Casimir bounds for Ni₁₀Cu₂ as a 12-site fragment of the triangular lattice

Sites 1, 2, 3, 5, 6, 7, 8, 10, 11, 12 are Ni²⁺ (s = 1); sites 4, 9 are Cu²⁺ (s = 1/2). H = Σ J Sᵢ·Sⱼ over 15 bonds (model values, cm⁻¹):
J = 20 on 2–4, 3–4, 4–5, 4–6, 7–9, 8–9, 9–10, 9–11
J = 12 on 1–2, 5–8, 11–12
J = −8 on 2–3, 5–6, 7–8, 10–11
Bound E₀, the lowest of its 236,196 energies, by splitting H into solvable pieces.

Bounds are rounded outwards (lower ones down, upper ones up). Gaps, the slack and its shares come from the printed numbers.

If H is a sum of pieces, E₀ is at least the sum of their lowest eigenvalues. S(A) sums the spins on the sites A, so S(A)² = Σ s(s+1) + 2Σ Sᵢ·Sⱼ. Two such spins of sizes a and b, coupled to c (written a ⊗ b → c), have S(A)·S(B) = [c(c+1) − a(a+1) − b(b+1)]/2. Images are under (1 12)(2 11)(3 10)(4 9)(5 8)(6 7).

Minimizing each bond, E₀ ≥ −3×12×1×(1 + 1) − 4×8×1×1 − 8×20×(1/2)×(1 + 1) = −264. That would need S₄·S(2,3,5,6) = −4×1 = −4, below its minimum −2.5.

A star is a site with some of its neighbours. A linear program shares the couplings among stars:
  20 S₄·S(2,3,5,6) ≥ −20×(1/2)×(4 + 1) = −50; likewise S₉·S(7,8,10,11)
  12 S₁·S₂ ≥ −12×1×(1 + 1) = −24; likewise S₁₁·S₁₂
  −8 S₂·S₃ ≥ −8×1×1 = −8; likewise S₁₀·S₁₁
  −8 S₅·S₆ ≥ −8×1×1 = −8; likewise S₇·S₈
  12 S₅·S₈ ≥ −12×1×(1 + 1) = −24
So E₀ ≥ −2×50 − 2×24 − 2×8 − 2×8 − 24 = −204. Triangles such as S(2,3,4)² gain nothing.

Any state's mean energy bounds E₀ from above. A collinear state with 2, 3, 5, 6, 9, 12 down satisfies every bond and gives −3×12 − 8×10 − 4×8 = −148. In a coupled state Sᵢ acts as gᵢS(A) (projection theorem), with g = 1 at first. Joining A to B adds the energy K times the product S(A)·S(B), where K = Σ J gᵢgⱼ over the bonds between them:
  Align S(2,3) to 2: g = 1/2, inner bonds −8×1 = −8.
  Align S(5,6) to 2: g = 1/2, inner bonds −8×1 = −8.
  Align S(7,8) to 2: g = 1/2, inner bonds −8×1 = −8.
  Align S(10,11) to 2: g = 1/2, inner bonds −8×1 = −8.
  S₁ with S(2,3), 1 ⊗ 2 → 1: product (2 − 2 − 6)/2 = −3, K = 12×(1/2) = 6, energy −18; g scales by (2 − 3)/2 = −1/2 and 3/2.
  S(1,2,3) with S(5,6), 1 ⊗ 2 → 3: product (12 − 2 − 6)/2 = 2, K = 0, energy 0; g scales by (2 + 2)/12 = 1/3 and 2/3.
  S(10,11) with S₁₂, 2 ⊗ 1 → 1: product (2 − 6 − 2)/2 = −3, K = 12×(1/2) = 6, energy −18; g scales by (6 − 3)/2 = 3/2 and −1/2.
  S(7,8) with S(10,11,12), 2 ⊗ 1 → 3: product (12 − 6 − 2)/2 = 2, K = 0, energy 0; g scales by (6 + 2)/12 = 2/3 and 1/3.
  S(7,8,10,11,12) with S₉, 3 ⊗ 1/2 → 5/2: product (8.75 − 12 − 0.75)/2 = −2, K = 2×20×(1/3) + 2×20×(1/4) = 70/3, energy −140/3; g scales by (12 − 2)/8.75 = 8/7 and −1/7.
  S₄ with S(7…12), 1/2 ⊗ 5/2 → 3: product (12 − 0.75 − 8.75)/2 = 1.25, K = 0, energy 0; g scales by (0.75 + 1.25)/12 = 1/6 and 5/6.
  S(1,2,3,5,6) with S(4,7…12), 3 ⊗ 3 → 0: product (0 − 12 − 12)/2 = −12, K = 2×20×(1/6)×(1/4) + 2×20×(1/6)×(1/3) + 12×(20/63)×(1/3) = 325/63, energy −1300/21.
So E₀ ≤ −4×8 − 2×18 − 140/3 − 1300/21 = −1236/7, with S = 0.

method | certified E₀ | relative gap to −185.19
15 bonds | ≥ −264.00 | 43%
+ 42 stars | ≥ −204.00 | 10%
+ 4 triangles | ≥ −204.00 | 10%
+ mixtures of S(A)², S(B)², S(A)·S(B) on pairs, ≤ 6 connected sites, stars or bicliques (0.2 s) | ≥ −204.00 | 10%
SDP, ⟨O†O⟩ ≥ 0 for O linear in the spins (36 moments, <0.1 s) | ≥ −331.96 | 79%
SDP, O quadratic (1101 moments, 2 s) | ≥ −185.92 | 0.39%
collinear | ≤ −148.00 | 20%
coupled | ≤ −176.57 | 4.7%
matrix-product state (41 multiplets kept, S = 0, 0.8 s) | ≤ −185.19 | 0

Uncertified ⟨Sᵢ·Sⱼ⟩, averaged over images, in the matrix-product state (coupled state in brackets): −1.681 (−1.500) on 1–2, 0.915 (1.000) on 2–3, −0.551 (−0.500) on 2–4, −0.651 (−0.500) on 3–4, −0.575 (−0.667) on 4–5, −0.638 (−0.667) on 4–6, 0.962 (1.000) on 5–6, −1.518 (−1.270) on 5–8. The last split's slack, −185.19 + 204 = 18.81, divides among its pieces by how far their means in that state (from unrounded correlations) exceed their minima:
piece | mean | minimum | share with images
12 S₁·S₂ | −20.17 | −24 | 41%
12 S₅·S₈ | −18.2 | −24 | 31%
20 S₄·S(2,3,5,6) | −48.3 | −50 | 18%
−8 S₂·S₃ | −7.32 | −8 | 7%
−8 S₅·S₆ | −7.70 | −8 | 3%